Does a stack of six dielectric layers reflect at every angle up to 90°?

An infinite stack of period 1 has thicknesses d = 0.15, 0.15, 0.1, 0.4, 0.05 and 0.15 and permittivities ε = 8, 16, 8, 20, 16 and 2. Let ν be the period over the vacuum wavelength, and λ = (2πν)². Light that has angle θ in vacuum obeys −(p u′)′ = λ w u, with p = 1 and w = ε − sin²θ for TE waves, or p = 1/ε and w = 1 − sin²θ/ε for TM waves. The first gap runs from ν₁ to ν₂. Is any frequency in it for both polarizations and all θ ≤ 90°?

Bounds are rounded outwards (lower ones down, upper ones up). Percentages come from the printed numbers.

As θ grows w falls, so by min–max every edge rises, and only ν₂ at 0° and ν₁ at 90° matter. At 0° the two polarizations have the same bands, so start there with TE. The edges are the two lowest antiperiodic eigenvalues λⱼ = 1/xⱼ, and by Hadamard's theorem the period's transfer matrix has (2 + tr T)/4 = Π(1 − λxⱼ). A layer with r = d/p, m = wd and φ² = λrm multiplies (u, pu′) by [[cos φ, r sin φ/φ], [−λm sin φ/φ, cos φ]]. The running product T is a power series with exact rational coefficients, shown here cut short and rounded:

through layer | r | m | T₁₁ | T₁₂ | T₂₁ | T₂₂
1 | 0.15 | 1.2 | 1 − 0.09λ + 0.00135λ² | 0.15 − 0.0045λ | −1.2λ + 0.036λ² | 1 − 0.09λ + 0.00135λ²
2 | 0.15 | 2.4 | 1 − 0.45λ + 0.03915λ² | 0.3 − 0.054λ | −3.6λ + 0.612λ² | 1 − 0.63λ + 0.05535λ²
3 | 0.1 | 0.8 | 1 − 0.85λ + 0.12342λ² | 0.4 − 0.13033λ | −4.4λ + 1.1267λ² | 1 − 0.91λ + 0.12722λ²
4 | 0.4 | 8 | 1 − 4.21λ + 3.2994λ² | 0.8 − 1.3477λ | −12.4λ + 19.233λ² | 1 − 5.71λ + 4.7592λ²
5 | 0.05 | 0.8 | 1 − 4.85λ + 4.3495λ² | 0.85 − 1.6495λ | −13.2λ + 22.855λ² | 1 − 6.37λ + 5.9559λ²
6 | 0.15 | 0.3 | 1 − 6.8525λ + 7.9017λ² | 1 − 2.6253λ | −13.5λ + 24.609λ² | 1 − 6.6475λ + 6.5961λ²

The full, unrounded product has
(2 + tr T)/4 ≈ 1 − 3.375 λ + 3.62445 λ² − 1.53296 λ³ + 0.343758 λ⁴ − 0.0476750 λ⁵ + …

The xⱼ are the Green's operator's eigenvalues, all positive, and Newton's identities give its traces sₙ = Σ xⱼⁿ:
s₁ = Σr Σm/4 = 1×13.5/4 = 3.375
s₂ ≈ 3.375 s₁ − 3.62445 × 2 ≈ 4.14173
s₃ ≈ 3.375 s₂ − 3.62445 s₁ + 1.53296 × 3 ≈ 6.34470
s₄ ≈ 3.375 s₃ − 3.62445 s₂ + 1.53296 s₁ − 0.343758 × 4 ≈ 10.2006
s₅ ≈ 3.375 s₄ − 3.62445 s₃ + 1.53296 s₂ − 0.343758 s₁ + 0.0476750 × 5 ≈ 16.8583

Since x₁ ≤ s₁, ν₁ ≥ 0.0866 (Lyapunov, Krein). The ratio sₙ/sₙ₋₁ bounds x₁ from below, being a weighted mean of the xⱼ. Likewise the roots of (s₃ − xs₂)(s₅ − xs₄) = (s₄ − xs₃)² are Ritz values, and bound x₁ and x₂ from below. From these s₂ to s₅, x² − 2.5605x + 1.4595 ≈ 0, so x₁ ≥ 1.7039 and x₂ ≥ 0.856. Each leaves less of s₅ for the other: x₁⁵ + x₂⁵ ≤ s₅, with x₂ ≤ x₁, gives x₁ ≤ 1.7497 and x₂ ≤ 1.21. The exact traces confirm all four. Without rounding, in terms of ν = 1/(2π√x), and ending at other traces, against a true gap of about 0.034945 (uncertified, from the roots of 2 + tr T):

last trace | ν₁ | ν₂ | share of the gap proved
1 | ≥ 0.0866 | ≥ 0.122 | none
2 | [0.111, 0.144] | ≥ 0.132 | none
3 | [0.116, 0.129] | ≥ 0.134 | 14.3%
4 | [0.1190, 0.1249] | [0.137, 0.297] | 34.6%
5 | [0.1203, 0.1220] | [0.145, 0.172] | 65.8%
6 | [0.12083, 0.12103] | [0.1530, 0.1581] | 91.5%
7 | [0.120896, 0.120915] | [0.15537, 0.15617] | 98.6%
8 | [0.1209032, 0.1209049] | [0.15577, 0.15590] | 99.8%
9 | [0.1209038, 0.1209040] | [0.155836, 0.155857] | 99.96%

For TM at 90°:

through layer | r | m | T₁₁ | T₁₂ | T₂₁ | T₂₂
1 | 1.2 | 0.13125 | 1 − 0.07875λ + 0.0010336λ² | 1.2 − 0.0315λ | −0.13125λ + 0.0034453λ² | 1 − 0.07875λ + 0.0010336λ²
2 | 2.4 | 0.140625 | 1 − 0.5625λ + 0.045056λ² | 3.6 − 0.558λ | −0.271875λ + 0.044578λ² | 1 − 0.41625λ + 0.032991λ²
3 | 0.8 | 0.0875 | 1 − 0.815λ + 0.10315λ² | 4.4 − 1.0263λ | −0.359375λ + 0.10433λ² | 1 − 0.76625λ + 0.10026λ²
4 | 8 | 0.38 | 1 − 5.21λ + 4.0183λ² | 12.4 − 17.898λ | −0.739375λ + 1.1528λ² | 1 − 3.9583λ + 2.8872λ²
5 | 0.8 | 0.046875 | 1 − 5.8203λ + 5.0420λ² | 13.2 − 21.302λ | −0.78625λ + 1.4112λ² | 1 − 4.5583λ + 3.8040λ²
6 | 0.3 | 0.075 | 1 − 6.0674λ + 5.5318λ² | 13.5 − 22.819λ | −0.86125λ + 1.8568λ² | 1 − 5.5595λ + 5.4567λ²

The full, unrounded product has
(2 + tr T)/4 ≈ 1 − 2.90671875 λ + 2.747119 λ² − 1.031400 λ³ + 0.2063597 λ⁴ − 0.02561040 λ⁵ + …

s₁ = Σr Σm/4 = 13.5×0.86125/4 = 2.90671875
s₂ ≈ 2.90671875 s₁ − 2.747119 × 2 ≈ 2.954776
s₃ ≈ 2.90671875 s₂ − 2.747119 s₁ + 1.031400 × 3 ≈ 3.697800
s₄ ≈ 2.90671875 s₃ − 2.747119 s₂ + 1.031400 s₁ − 0.2063597 × 4 ≈ 4.803894
s₅ ≈ 2.90671875 s₄ − 2.747119 s₃ + 1.031400 s₂ − 0.2063597 s₁ + 0.02561040 × 5 ≈ 6.381050

From these s₂ to s₅, x² − 2.09472x + 0.995666 ≈ 0, so x₁ ≥ 1.3656 and x₂ ≥ 0.729. Then x₁ ≤ 1.4393 and x₂ ≤ 1.11. The exact traces confirm all four. Without rounding, in terms of ν = 1/(2π√x), and ending at other traces, against a true gap of about 0.027914:

last trace | ν₁ | ν₂ | share of the gap proved
1 | ≥ 0.0933 | ≥ 0.132 | none
2 | [0.121, 0.158] | ≥ 0.144 | none
3 | [0.127, 0.143] | ≥ 0.145 | 7.16%
4 | [0.1308, 0.1392] | [0.147, 0.359] | 27.9%
5 | [0.1326, 0.1362] | [0.151, 0.187] | 53.0%
6 | [0.13387, 0.13443] | [0.1587, 0.1651] | 86.9%
7 | [0.134078, 0.134136] | [0.16147, 0.16243] | 97.9%
8 | [0.1341000, 0.1341056] | [0.16193, 0.16208] | 99.7%
9 | [0.1341021, 0.1341027] | [0.162005, 0.162025] | 99.96%

So ν₁ at 90° lies in [0.1341021, 0.1341027] for TM, and nine traces likewise put it in [0.12457, 0.12458] for TE, against [0.155836, 0.155857] for ν₂ at 0°. Hence 0.1341027 < ν < 0.155836 is in the gap throughout, which is 62% of the gap proved at 0°.